A correlation in the hard-core lattice gas on the square-centred square–octagon lattice

The infinite square-centred square–octagon lattice has sites A to E in each cell (x,y). The bonds are A–B, A–C, A–D, A–E(0,−1), B–C, B–D(−1,0), B–E, C–D, C–E, D–E and their translates, where a bare letter means cell 0. Each site holds n = 0 or 1 particles. The Boltzmann weight has a factor (1 − nᵢnⱼ) for each bond. Bound ⟨nᵢnⱼ⟩ on sites B and E(0,−1), averaged over the lattice's symmetries, in any periodic Gibbs state.

Bounds are rounded outwards (lower ones down, upper ones up), and the gaps between them come from the printed numbers.

Averaging over lattice symmetries keeps a state Gibbs. In a Gibbs state any finite set of free sites has Boltzmann probabilities given its boundary (the Dobrushin–Lanford–Ruelle equations), but the boundary's distribution is unknown. So any quantity's average lies between its least and greatest conditional mean, and terms that average to zero by symmetry may be added to it first. The tables give these conditional means, with one boundary state for each distinct row of means, and in each ⟨X⟩ is the wanted average. Boundary states that break an exclusion, or leave the free sites no allowed state, cannot occur and are left out.

Let site 0 = A be free, with the boundary 1 = B, 2 = C, 3 = D, 4 = E(0,−1). Take X = (n₁n₄ + n₃n₄)/2, Y = n₀ and V = (n₁ + n₃)/2. By symmetry ⟨Y⟩ = ⟨V⟩.
boundary | odds 0:1 | X | Y | V | X + (2/3)(Y − V)
0000 | 1:1 | 0 | 1/2 | 0 | 1/3
0001 | 1:0 | 0 | 0 | 0 | 0
0010 | 1:0 | 0 | 0 | 1/2 | −0.333
0011 | 1:0 | 1/2 | 0 | 1/2 | 0.167
1010 | 1:0 | 0 | 0 | 1 | −0.667
1011 | 1:0 | 1 | 0 | 1 | 1/3
X is least at 0000, 0001 and two other rows, so ⟨X⟩ ≥ 0. X + (2/3)(Y − V) is greatest at 0000 and 1011, so ⟨X⟩ ≤ 1/3.

Let sites 0 = A and 1 = B be free, with the boundary 2 = C, 3 = D, 4 = E(0,−1), 5 = D(−1,0), 6 = E. Take X = (n₀n₅ + n₁n₄)/2, Y = (n₀ + n₁)/2 and V = (n₄ + n₅)/2. By symmetry ⟨Y⟩ = ⟨V⟩.
boundary | odds 00:01:10 | X | Y | V | X + (3/7)(Y − V)
00000 | 1:1:1 | 0 | 1/3 | 0 | 1/7
00001 | 1:0:1 | 0 | 1/4 | 0 | 0.107
00010 | 1:0:1 | 1/4 | 1/4 | 1/2 | 1/7
00101 | 1:0:0 | 0 | 0 | 1/2 | −0.214
00110 | 1:0:0 | 0 | 0 | 1 | −0.429
10000 | 1:0:0 | 0 | 0 | 0 | 0
X is least at 00000, 00001 and three other rows, so ⟨X⟩ ≥ 0. X + (3/7)(Y − V) is greatest at 00000 and 00010, so ⟨X⟩ ≤ 1/7.

Let sites 0 = A, 1 = B and 2 = C be free, with the boundary 3 = D, 4 = E(0,−1), 5 = D(−1,0), 6 = E. Take X = (n₀n₅ + n₁n₄)/2, Y = (n₀ + n₁)/2, V = (n₄ + n₅)/2 and W = (n₃n₄ + n₅n₆)/2. By symmetry ⟨Y⟩ = ⟨V⟩ and ⟨X⟩ = ⟨W⟩.
boundary | odds 000:001:010:100 | X | Y | V | W | X + (4/11)(Y − V) + (3/11)(X − W)
0000 | 1:1:1:1 | 0 | 1/4 | 0 | 0 | 1/11
0010 | 1:1:0:1 | 1/6 | 1/6 | 1/2 | 0 | 1/11
0011 | 1:0:0:1 | 1/4 | 1/4 | 1/2 | 1/2 | 1/11
0101 | 1:0:0:0 | 0 | 0 | 1/2 | 0 | −0.182
0110 | 1:1:0:0 | 0 | 0 | 1 | 0 | −0.364
0111 | 1:0:0:0 | 0 | 0 | 1 | 1/2 | −0.500
X is least at 0000, 0101 and two other rows, so ⟨X⟩ ≥ 0. X + (4/11)(Y − V) + (3/11)(X − W) is greatest at 0000, 0010 and 0011, so ⟨X⟩ ≤ 1/11.

Using every such identity gives a linear program for the boundary states' probabilities. Each row below adds one set of free sites, which replaces any that it contains. Gaps are relative to |⟨nᵢnⱼ⟩|, which is 0.0545 at the last row's midpoint.
region added | unknowns | ⟨nᵢnⱼ⟩ ≥ | ⟨nᵢnⱼ⟩ ≤ | gap | time
each single site | 11 | 0.000 | 0.251 | 461% | <0.01 s
A, C | 8 | 0.000 | 0.188 | 345% | <0.01 s
A, B | 18 | 0.000 | 0.091 | 167% | <0.01 s
E(0,−1), A | 29 | 0.000 | 0.091 | 167% | 0.01 s
A, C, E | 30 | 0.000 | 0.091 | 167% | 0.01 s
A, B, C | 27 | 0.000 | 0.091 | 167% | 0.01 s
A, B, C, D | 23 | 0.000 | 0.091 | 167% | <0.01 s
A, B, C, D, E | 17 | 0.000 | 0.091 | 167% | <0.01 s
A, B, C, D, E, A(0,1) | 26 | 0.045 | 0.081 | 66% | <0.01 s
B(0,−1), C(0,−1), D(0,−1), E(0,−1), A, B, C | 74 | 0.046 | 0.063 | 31% | 0.06 s

In row 10, the range is [0.000, 0.251] from one region and its own symmetries alone, [0.036, 0.073] with identities between single sites and [0.046, 0.063] with those between pairs. With an added weight w^(nᵢ) for each site, row 10 gives [0.040, 0.052] at w = 4/5, [0.042, 0.057] at w = 7/8, [0.049, 0.071] at w = 8/7 and [0.051, 0.077] at w = 5/4.